Twelve spin-polarized electrons on Haldane's sphere at 2l = 21 with gate-screened repulsion in the n = 1 level

N = 12 spin-polarized electrons share the 22 orbitals of one Landau level on a sphere, a finite shell with l = 21/2. That is the value 2l = (5/3) N + 1 of Jain's ν = 3/5 state. With n_m the number of pairs of angular momentum 2l − m (m odd), and Haldane's pseudopotentials V_m as coefficients,
H = 0.3755 n₁ + 0.2769 n₃ + 0.1875 n₅ + 0.1485 n₇ + 0.1261 n₉ + 0.1118 n₁₁ + 0.1021 n₁₃ + 0.0956 n₁₅ + 0.0913 n₁₇ + 0.0887 n₁₉ + 0.0876 n₂₁.
These are the rounded values for 1/r − 1/√(r² + 100) (in units of e²/εℓ) in the n = 1 Landau level, with r the chord in magnetic lengths ℓ and radius √(19/2). There is no neutralizing background. Bound the ground-state energy E.

Bounds are rounded outwards (lower ones down, upper ones up), and the certificate's constant down. Gaps come from the printed numbers.

The 11 numbers n_m ≥ 0 sum to 66. Spread evenly over the pair states they give 13.133, the mean energy of all 646,646 states. The occupations 1100000111111110000011 of the L_z orbitals give E ≤ 12.532. An unrestricted determinant (0.2 s) gives E ≤ 12.503. The best vector in 16,660 occupation states (1 s) gives E ≤ 12.348. Gaps to the best upper bound are given as shares of the 0.785 gained below that mean.

Minimizing ⟨H⟩ over mean n_m, under conditions that every state obeys, bounds E from below. The rank-k density multipole has the square G_k = 12 + 2 Σ R_k(m) n_m ≥ 0, where the 6j symbol in R_k(m) = 22(−1)^m{21/2 21/2 21−m; 21/2 21/2 k} makes it a polynomial in x = (21 − m)(22 − m)/241.5 − 1: R₁ = x, R₂ = (483 x² + 2 x − 161)/320. The ten holes form h_m = n_m − (1/11) w_m ≥ 0 pairs in a channel of w_m states, so n₁ ≥ 41/11, n₃ ≥ 37/11, n₅ ≥ 3 and so on.
With G₁ alone, the minimum 10.197 has n₅ = 315/31 and n₇ ≈ 55.84, where R₁ ≈ 0.126, −0.130 and G₁ = 0. Dually, with rounded multipliers, every V_m ≥ 0.1683 + 0.1519 R₁, and Σ R_k n_m ≥ −6, so E ≥ 66·0.1683 − 6·0.1519 ≥ 10.196.
With G₁ and G₂ alone, the minimum 11.664 has n₁ ≈ 4.20, n₅ ≈ 46.79 and n₂₁ ≈ 15.01, where R₂ ≈ 0.326, −0.478, 1.000 and G₁ = G₂ = 0. Dually, again with rounded multipliers, every V_m ≥ 0.2022 + 0.1977 R₁ + 0.0831 R₂, so E ≥ 66·0.2022 − 6·0.2808 ≥ 11.660.
With G₁, …, G₃ alone, the minimum 12.048 has n₁ ≈ 8.82, n₅ ≈ 34.55, n₁₃ ≈ 14.56 and n₁₅ = 557/69, where R₃ ≈ −0.083, −0.198, 0.197, −0.163 and G₁ = G₂ = G₃ = 0.
With G₁, …, G₆ alone, the minimum 12.058 has n₁ ≈ 9.08, n₅ ≈ 33.32, n₁₁ ≈ 4.70, n₁₃ ≈ 15.26 and n₂₁ ≈ 3.65, where R₆ ≈ −0.432, −0.168, 0.308, −0.103, 1.000 and G₁ = G₂ = G₃ = G₆ = 0.
Each row gives the bound, and the multipole that its minimum violates most, both from unrounded n_m.
conditions | E ≥ | gap | worst multipole | time
G_k, k ≤ 1 | 10.197 | 274% | G₂ = −51 | <1 ms
G_k, k ≤ 2 | 11.664 | 87% | G₇ = −49 | <1 ms
G_k, k ≤ 3 | 12.048 | 38% | G₆ = −17 | <1 ms
G_k, k ≤ 4 | 12.048 | 38% | G₆ = −17 | 1 ms
G_k, k ≤ 5 | 12.048 | 38% | G₆ = −17 | 1 ms
G_k, k ≤ 6 | 12.058 | 37% | G₇ = −30 | 1 ms
G_k, k ≤ 8 | 12.102 | 31% | G₁₃ = −8.0 | 3 ms
G_k, k ≤ 10 | 12.102 | 31% | G₁₃ = −8.0 | 4 ms
G_k, k ≤ 12 | 12.105 | 31% | G₁₃ = −8.0 | 3 ms
G_k, k ≤ 16 | 12.119 | 29% | all ≥ 0 | 5 ms
all G_k, holes | 12.144 | 26% | all ≥ 0 | 7 ms
Onsager's choice, subtracting the potential's own multipole expansion, gives 11.121 (gap 156%).

A rounded certificate for the full linear program subtracts
0.0948 G₁ + 0.0433 G₂ + 0.0106 G₃ + 0.0014 G₆ + 0.0011 G₇ + 0.0004 G₁₂ + 0.0004 G₁₃ + 0.0163 h₃ + 0.0006 h₁₃ + 0.0003 h₂₁
from H, leaving the constant −1.76822 and pair energies ≥ 0.21076. So E ≥ 66·0.21076 − 1.76822 ≥ 12.141. The best trial state's excess of 0.207 over that sits, by unrounded values, in h₃ (48%), G₃ (23%), G₂ (18%), G₆ (4%) and G₇ (3%), with the other 4% in smaller terms. The unrounded certificate, which isn't printed, proves the stronger 12.144.

For cubic O, O†O + OO† has no three-body part, so it constrains the n_m too. Its positivity for O = a†a†a† (T1: 27 blocks up to 4×4, 50 ms) gives 12.252 (gap 12%). Adding O = a†a†a (T2: 31 blocks up to 11×11, 90 ms) gives 12.298 (gap 6.4%). In all, 12.298 ≤ E ≤ 12.348, with the lower bound from the run with T2, whose own certificate isn't printed.

The mean n_m for m ≤ 19 at each optimum, and the structure factor from all the unrounded n_m (uncertified):
m | x | spread evenly | linear program | + T1, T2 | best trial
1 | 0.74 | 11.71 | 9.17 | 8.84 | 8.38
3 | 0.42 | 10.57 | 3.36 | 7.45 | 9.40
5 | 0.13 | 9.43 | 21.22 | 14.40 | 12.56
7 | −0.13 | 8.29 | 8.76 | 10.57 | 10.03
9 | −0.35 | 7.14 | 7.02 | 7.18 | 7.21
11 | −0.54 | 6.00 | 4.17 | 4.51 | 5.39
13 | −0.70 | 4.86 | 1.55 | 3.44 | 4.16
15 | −0.83 | 3.71 | 1.93 | 3.46 | 3.50
17 | −0.92 | 2.57 | 5.60 | 3.31 | 2.96
19 | −0.98 | 1.43 | 3.13 | 2.31 | 1.98
G_k/12 for k = 1, …, 12, linear program: 0, 0, 0, 2.20, 0.43, 0, 0, 0.39, 1.75, 1.07, 0.83, 0.
+ T1, T2: 0.00, 0.07, 0.29, 1.51, 0.48, 0.32, 0.41, 0.66, 0.85, 0.80, 0.59, 0.40.
Best trial: 0.00, 0.07, 0.37, 1.18, 0.62, 0.55, 0.52, 0.66, 0.69, 0.63, 0.53, 0.43.

Adding ⟨H⟩ ≤ 12.348 and extremizing each quantity proves that every ground state has 7.45 ≤ ⟨n₁⟩ ≤ 10.26, 5.88 ≤ ⟨n₃⟩ ≤ 11.33, 8.97 ≤ ⟨G₄⟩ ≤ 20.11 and G₁ ≤ 0.548. As L(L + 1) = 120.75 G₁, its angular momentum is L ≤ 7, out of a possible 60.